A Delsarte–Yudin test of the cross-polytope in 16 dimensions as a ground state of 1/(r² + 1) on S¹⁵

N = 32 classical particles lie on the unit sphere in ℝ¹⁶, and r is the chord between two. The energy E sums 1/(r² + 1) over all 496 pairs, and E₀ is its minimum. The candidate is the vectors in ℝ¹⁶ with 1 entry ±1 and any others 0, normalized.

The bounds from lower degrees are rounded down.

A vector that shares j nonzero positions with a given one, i of them with the opposite sign, can be chosen in C(1, j) C(j, i) C(15, 1 − j) 2^(1 − j) ways, and the inner product is j − 2i.

With t = x·y = 1 − r²/2, a pair has f(t) = 1/(3 − 2t). The zonal polynomials of S¹⁵ are P₁ = t, P₂ = (16t² − 1)/15, P₃ = (6t³ − t)/5, P₄ = (120t⁴ − 36t² + 1)/85, … Decimals are calculated from unrounded values, and then rounded.
t | partners n | f | P₂ | P₃ | P₄
−1 | 1 | 1/5 | 1 | −1 | 1
0 | 30 | 1/3 | −1/15 | 0 | 1/85
So E/N = ½ Σ n f = 51/10. The candidate's structure factors S_k = 1 + Σ n P_k are S₁ = 0, S₂ = 0, S₃ = 0, S₄ = 40/17, so it's a 3-design. Any configuration's S_k are sums of squares, and for h = Σ c_k P_k,
2E/N = 32c₀ − h(1) + Σ n (f − h) + Σ_(k≥1) c_k S_k.
A bound needs h ≤ f and c₁, c₂, … ≥ 0.

Equality needs h to touch f at each of the candidate's values of t, tangentially except at −1. That takes degree 2, which the design's strength covers. The divided differences of f at −1, 0, 0 are
order 0: 1/5, 1/3, 1/3
order 1: 2/15, 2/9
order 2: 4/45
Newton's products expand as
t + 1 = 1 + P₁
(t + 1)t = 1/16 + P₁ + (15/16) P₂
So h = 61/180 + (2/9) P₁ + (1/12) P₂. The slack f − h = (4/45)(t + 1)t²/(3/2 − t) is nonnegative on [−1, 1).

Hence E₀/N ≥ (32c₀ − h(1))/2 = (32 × 61/180 − 29/45)/2. Both slack sums vanish exactly on the candidate, so it is a ground state, and E₀/N = 5.100000 exactly. Newton's products have no negative coefficient on P₁, P₂, …, so the proof works for every f with nonnegative derivatives: the candidate is universally optimal in Cohn and Kumar's sense.

Lower degrees give 5.057 (degree 1, contacts at −0.032).